A Bose mixture of 10 + 5 particles with masses 1 and 5

In the 3D continuum (ħ = 1), 10 bosons A of mass 1 and 5 bosons B of mass 5 attract through −g/r, with g = 2 for AA, 1 for BB and 1 for AB. Bound the lowest energy E at zero total momentum.

Final and intermediate bounds are rounded outwards (lower ones down, upper ones up). Gaps come from the printed bounds.

1. Sharing the kinetic energy. Give like pairs k = (pᵢ − pⱼ)/2, and unlike ones, with i in A, k = xpᵢ − ypⱼ, where x + y = 1. Each k is conjugate to its pair's separation, so if the kinetic energy is Σ ak², H is a sum of hydrogen atoms, each at least −g²/(4a). Let S and S′ be each species' sum of p², and ±Q its total momentum. Then Σ k² is (10S − Q²)/4 over AA, (5S′ − Q²)/4 over BB, and 5x²S + 10y²S′ + 2xyQ² over AB. Matching the kinetic energy fixes the three a. The best x below comes from a scan.
x = 5/6: (2/35)(10S − Q²)/4 + (2/35)(5S′ − Q²)/4 + (18/175)(125S/36 + 5S′/18 + 5Q²/18) = S/2 + S′/10,
so E ≥ −(45·2²/(2/35) + 10·1²/(2/35) + 50·1²/(18/175))/4 = −8575/9 ≥ −952.8.
x = 0.72: (713/6400)(10S − Q²)/4 + (169/6400)(5S′ − Q²)/4 + (175/2048)(2.592S + 0.784S′ + 0.4032Q²) = S/2 + S′/10,
so E ≥ −(45·2²/(713/6400) + 10·1²/(169/6400) + 50·1²/(175/2048))/4 ≥ −644.9.

2. Local energy. For ψ > 0, E is at least the least Hψ/ψ (Barta). Take a product of e^(−cr) over pairs, with c = μg and μ the reduced mass. Every 1/r cancels, each pair leaves −c²/(2μ), and each angle leaves −w cos θ, with w the product of the corner's two c over its mass. Maximize each triangle's three angles together. With unit vectors eᵢ along the opposite sides, taken round the triangle, Σ wᵢ cos θᵢ = w₁w₂w₃(Σ 1/wᵢ² − |Σ eᵢ/wᵢ|²)/2. Drop the square, unless one 1/w outweighs the other two: then the maximum is on a line, the two larger w less the smallest. Here c = 1 for AA, 5/2 for BB and 5/6 for AB, and the pairs leave −45 − 10·(5/4) − 50·(5/12) = −235/3.
120 triangles AAA: w = 1, 1, 1 give at most 3·1/2 = 1.5
225 triangles AAB: w = 5/6, 5/6, 5/36 give at most 5/6 + 5/6 − 5/36 ≤ 1.528
100 triangles ABB: w = 25/36, 5/12, 5/12 give at most ((25/36)·(5/12)/(5/12) + (25/36)·(5/12)/(5/12) + (5/12)·(5/12)/(25/36))/2 ≤ 0.8195
Ten triangles BBB: w = 5/4, 5/4, 5/4 give at most 3·(5/4)/2 = 1.875
So E ≥ −235/3 − 120·1.5 − 225·1.528 − 100·0.8195 − 10·1.875 = −4217/6 ≥ −702.9.

3. Product states. Any state bounds E from above, by −V²/(4T) after the best dilation, where V is its attraction and T its kinetic energy less the centre of mass's. N particles of mass m add N(1/m − 1/35)⟨p²⟩/2 to T. Clouds from e^(−ar) and e^(−br) have ⟨1/r₁₂⟩ = ab(a² + 3ab + b²)/(a + b)³, which is 5a/8 at a = b. For e^(−ar²/2) and e^(−br²/2) it's 2√(ab/(π(a + b))). T is 34/7 of an A's ⟨p²⟩ plus 3/7 of a B's.
With A in e^(−4r) and B in e^(−7r), T = (34/7)·16 + (3/7)·49 = 691/7 and V = 90·5·4/8 + 10·5·7/8 + 50·4·7·(4² + 3·4·7 + 7²)/11³ ≥ 425.47. So E ≤ −425.47²/(4·(691/7)) ≤ −458.4.
With A in e^(−3r²/2) and B in e^(−4r²), T = 1.5·((34/7)·3 + (3/7)·8) = 27 and V = (2/√π)(90·√(3/2) + 10·√4 + 50·√(24/11)) ≥ 230.28. So E ≤ −230.28²/(4·27) ≤ −491.0.

Result: −644.9 ≤ E ≤ −491.0. Relative to the trial state's total binding, 491.0, the gaps are 94.1% (shared kinetic energy at x = 5/6), 31.3% (shared kinetic energy at x = 0.72) and 43.2% (local energy). Alone, each species' energy is at least −N²(N − 1)mg²/16 (Hall–Post), or −225 − 125/4 in all, so mixing gains at least 234.7.

Second case. 10 bosons A of mass 1 and 5 bosons B of mass 5 attract through −g/r, with g = 4 for AA, 1 for BB and 2 for AB.

1. Sharing the kinetic energy.
x = 5/6: (2/35)(10S − Q²)/4 + (2/35)(5S′ − Q²)/4 + (18/175)(125S/36 + 5S′/18 + 5Q²/18) = S/2 + S′/10,
so E ≥ −(45·4²/(2/35) + 10·1²/(2/35) + 50·2²/(18/175))/4 = −132475/36 ≥ −3680.
x = 0.69: (52478/429025)(10S − Q²)/4 + (7414/429025)(5S′ − Q²)/4 + (1400/17161)(2.3805S + 0.961S′ + 0.4278Q²) = S/2 + S′/10,
so E ≥ −(45·4²/(52478/429025) + 10·1²/(7414/429025) + 50·2²/(1400/17161))/4 ≥ −2230.

2. Local energy. Here c = 2 for AA, 5/2 for BB and 5/3 for AB, and the pairs leave −45·4 − 10·(5/4) − 50·(5/3) = −1655/6.
120 triangles AAA: w = 4, 4, 4 give at most 3·4/2 = 6
225 triangles AAB: w = 10/3, 10/3, 5/9 give at most 10/3 + 10/3 − 5/9 ≤ 6.112
100 triangles ABB: w = 25/9, 5/6, 5/6 give at most ((25/9)·(5/6)/(5/6) + (25/9)·(5/6)/(5/6) + (5/6)·(5/6)/(25/9))/2 ≤ 2.903
Ten triangles BBB: w = 5/4, 5/4, 5/4 give at most 3·(5/4)/2 = 1.875
So E ≥ −1655/6 − 120·6 − 225·6.112 − 100·2.903 − 10·1.875 = −32161/12 ≥ −2681.

3. Product states. T is 34/7 of an A's ⟨p²⟩ plus 3/7 of a B's.
With A in e^(−5r) and B in e^(−8r), T = (34/7)·25 + (3/7)·64 = 1042/7 and V = 180·5·5/8 + 10·5·8/8 + 100·5·8·(5² + 3·5·8 + 8²)/13³ ≥ 993.01. So E ≤ −993.01²/(4·(1042/7)) ≤ −1656.
With A in e^(−2r²) and B in e^(−9r²/2), T = 1.5·((34/7)·4 + (3/7)·9) = 489/14 and V = (2/√π)(180·√2 + 10·√(9/2) + 100·√(36/13)) ≥ 498.94. So E ≤ −498.94²/(4·(489/14)) ≤ −1781.

Result: −2230 ≤ E ≤ −1781. Relative to the trial state's total binding, 1781, the gaps are 107% (shared kinetic energy at x = 5/6), 25.2% (shared kinetic energy at x = 0.69) and 50.5% (local energy). Alone, each species' energy is at least −N²(N − 1)mg²/16 (Hall–Post), or −900 − 125/4 in all, so mixing gains at least 849.

Third case. 10 bosons A of mass 1 and 5 bosons B of mass 5 attract through −g/r, with g = 2 for AA, 3 for BB and 4 for AB.

1. Sharing the kinetic energy.
x = 5/6: (2/35)(10S − Q²)/4 + (2/35)(5S′ − Q²)/4 + (18/175)(125S/36 + 5S′/18 + 5Q²/18) = S/2 + S′/10,
so E ≥ −(45·2²/(2/35) + 10·3²/(2/35) + 50·4²/(18/175))/4 = −112525/36 ≥ −3126.
x = 0.81: (3554/50575)(10S − Q²)/4 + (2602/50575)(5S′ − Q²)/4 + (200/2023)(3.2805S + 0.361S′ + 0.3078Q²) = S/2 + S′/10,
so E ≥ −(45·2²/(3554/50575) + 10·3²/(2602/50575) + 50·4²/(200/2023))/4 ≥ −3101.

2. Local energy. Here c = 1 for AA, 15/2 for BB and 10/3 for AB, and the pairs leave −45 − 10·(45/4) − 50·(20/3) = −2945/6.
120 triangles AAA: w = 1, 1, 1 give at most 3·1/2 = 1.5
225 triangles AAB: w = 10/3, 10/3, 20/9 give at most ((10/3)·(10/3)/(20/9) + (10/3)·(20/9)/(10/3) + (10/3)·(20/9)/(10/3))/2 ≤ 4.723
100 triangles ABB: w = 100/9, 5, 5 give at most ((100/9)·5/5 + (100/9)·5/5 + 5·5/(100/9))/2 ≤ 12.24
Ten triangles BBB: w = 45/4, 45/4, 45/4 give at most 3·(45/4)/2 ≤ 16.88
So E ≥ −2945/6 − 120·1.5 − 225·4.723 − 100·12.24 − 10·16.88 ≥ −3127.

3. Product states. T is 34/7 of an A's ⟨p²⟩ plus 3/7 of a B's.
With A in e^(−4r) and B in e^(−9r), T = (34/7)·16 + (3/7)·81 = 787/7 and V = 90·5·4/8 + 30·5·9/8 + 200·4·9·(4² + 3·4·9 + 9²)/13³ ≥ 1065.5. So E ≤ −1065.5²/(4·(787/7)) ≤ −2524.
With A in e^(−r²/2) and B in e^(−2r²), T = 1.5·(34/7 + (3/7)·4) = 69/7 and V = (2/√π)(90·√(1/2) + 30·√2 + 200·√0.8) ≥ 321.53. So E ≤ −321.53²/(4·(69/7)) ≤ −2621.

Result: −3101 ≤ E ≤ −2621. Relative to the trial state's total binding, 2621, the gaps are 19.3% (shared kinetic energy at x = 5/6), 18.3% (shared kinetic energy at x = 0.81) and 19.3% (local energy). Alone, each species' energy is at least −N²(N − 1)mg²/16 (Hall–Post), or −225 − 1125/4 in all, so mixing gains at least 2114.